Density-matrix conditions for [5]radialene in the Pariser–Parr–Pople model

The molecule is C₁₀H₁₀, with the SMILES C=C1C(=C)C(=C)C(=C)C1=C. Its 10 carbons, numbered in that order, have one π orbital each, and the 10 bonds are 1–2–3–4, 5–6, 7–8, 9–10, 2–9, 3–5, 5–7 and 7–9. The Hamiltonian is H = −Σ tᵢⱼhᵢⱼ + U Σ nᵢ↑nᵢ↓ + Σ Vᵢⱼ(nᵢ − 1)(nⱼ − 1), where hᵢⱼ = Σσ (c†ᵢσ cⱼσ + h.c.) hops along a bond. The hopping tᵢⱼ is 2.2 eV on 2–3, 2–9, 3–5, 5–7 and 7–9, and 2.6 eV on the other bonds, with U = 11.13 eV. The geometry is idealized as flat, with bonds of 1.4 Å, regular rings and radial bonds from the rings. The last sum has each pair of atoms once. At r Å apart, Vᵢⱼ is the Mataga–Nishimoto form U/(1 + Ur/14.4) rounded to 0.01 eV, which at the shortest distances gives 5.35 eV at 1.40 Å, 4.05 eV at 2.265 Å and 3.80 eV at 2.495 Å.

We bound E₀, the lowest energy of this finite lattice model with 10 π electrons and any spin, by minimizing ⟨H⟩ under conditions that every two-electron density matrix obeys. The dual solutions are verified in interval arithmetic.

Bounds are rounded outwards (lower ones down, upper ones up). Gaps, gains and their percentages come from the printed numbers.

The Hückel levels are −5.606, −3.367 (twice), −1.371 (twice), 1.206, 2.008 (twice) and 4.931 (twice) eV, so 10 free electrons close a shell below a gap of 2.577 eV. The best determinant found, which breaks spin symmetry with |n↑ − n↓| up to 0.64, gives E₀ ≤ −15.622 eV and a Lanczos vector of spin 0 over 63,504 determinants gives E₀ ≤ −18.482 eV, a correlation energy of 2.860 eV.

Averaged over spin rotations and the 10 permutations of the atoms that preserve H, the one- and two-electron density matrices have 306 distinct entries, which fix ⟨H⟩ and are tied by ⟨Σnᵢ⟩ = 10 and ⟨c†c(Σnᵢ − 10)⟩ = 0. Condition D asks for ⟨A†A⟩ ≥ 0 for every combination A of products cc, which gives blocks of 55 singlet and 45 triplet pairs. Alone, it lets all 45 electron pairs take the ground state of two electrons with the one-body terms divided by 9, after the products of charges are expanded. That energy is at least −5.3987 eV for a singlet and −5.3345 eV for a triplet, so E₀ ≥ 169.2 + 45×(−5.3987) = −73.7415 eV. This puts 5.77 electrons in one orbital.

Q does the same for c†c†, and G for c†c less a constant, with 100 charge and 100 spin operators. T1 and T2 ask for ⟨A†A + AA†⟩ ≥ 0 with A made of ccc or of c†cc, in which three-electron terms cancel; T2 has 1000 spin-½ and 450 spin-3/2 operators. Symmetry splits the blocks further.

conditions | largest block | seconds | E₀ ≥ | gap/correlation energy
DQ | 31 | 0.5 | −37.351 | 660%
DG | 52 | 1.5 | −18.871 | 14%
DQG | 52 | 1.9 | −18.799 | 11%
DQG + T1 | 166 | 9.5 | −18.591 | 3.8%
DQG + T2 terms within a bond | 52 | 1.9 | −18.799 | 11%
DQG + T2 terms on any two atoms | 144 | 3.3 | −18.649 | 5.8%
DQG + T1 + T2 | 504 | 160 | −18.530 | 1.7%

The optima found violate the missing conditions by these lowest eigenvalues, for A with a unit vector of coefficients over distinct products of spin orbitals.

optimum | Q (singlet, triplet) | G (charge, spin) | T1 (spin ½, 3/2) | T2 (spin ½, 3/2)
D | −2.9, −2.9 | −13, −23 | −3.9, −3.9 | −23, −23
DQ | imposed | −4.0, −1.6 | −0.50, −0.50 | −3.9, −2.8
DG | −0.042, −0.0095 | imposed | −0.050, −0.017 | −0.069, −0.040
DQG | imposed | imposed | −0.029, −0.013 | −0.064, −0.028
DQG + T1 | imposed | imposed | imposed | −0.0081, −0.0034

A most violated T2 operator at the DQG optimum has 1%, 50% and 49% of its weight on one, two and three atoms. Of the 0.269 eV that T1 and T2 gain together, T1 alone brings 77% and T2 within bonds 0%. Taking one block out of DQG lowers its unrounded bound (in eV) by 13.700 for G's charge block, 0.426 for G's spin block, 0.061 for D's singlets, 0.061 for Q's singlets, 0.004 for D's triplets and 0.004 for Q's triplets. Some of the uncertified optimal moments compare with the symmetry-averaged trial state's as follows.

moment | DQ | DQG | all five | trial state
⟨n₁⟩ | 1.000 | 0.999 | 0.999 | 0.999
⟨n₂⟩ | 1.000 | 1.001 | 1.001 | 1.001
⟨n₁↑n₁↓⟩ | 0.000 | 0.121 | 0.126 | 0.128
⟨n₂↑n₂↓⟩ | 0.000 | 0.152 | 0.159 | 0.160
⟨h₁₂⟩ | 0.000 | 1.530 | 1.573 | 1.586
⟨h₂₃⟩ | 0.000 | 0.632 | 0.594 | 0.582
⟨S₁·S₂⟩ | 0.000 | −0.446 | −0.453 | −0.457
⟨S₂·S₃⟩ | 0.000 | −0.092 | −0.072 | −0.067
natural occupation 4 | 1.000 | 1.778 | 1.799 | 1.810
natural occupation 5 | 1.000 | 1.778 | 1.799 | 1.810
natural occupation 6 | 1.000 | 0.245 | 0.217 | 0.204
natural occupation 7 | 1.000 | 0.164 | 0.155 | 0.150

As the electron number N varies, the first three rungs give these lower bounds.

N | best determinant | trial spin | E₀ ≤ | DQ | DG | DQG | last gap/correlation energy
8 | −16.578 | 1 | −18.029 | −27.207 | −18.940 | −18.728 | 48%
9 | −17.683 | 1/2 | −19.907 | −34.210 | −21.279 | −20.978 | 48%
10 | −15.622 | 0 | −18.482 | −37.351 | −18.871 | −18.799 | 11%
11 | −6.469 | 1/2 | −8.916 | −22.944 | −10.611 | −9.865 | 39%
12 | 6.207 | 0 | 4.308 | −4.911 | 2.301 | 3.649 | 35%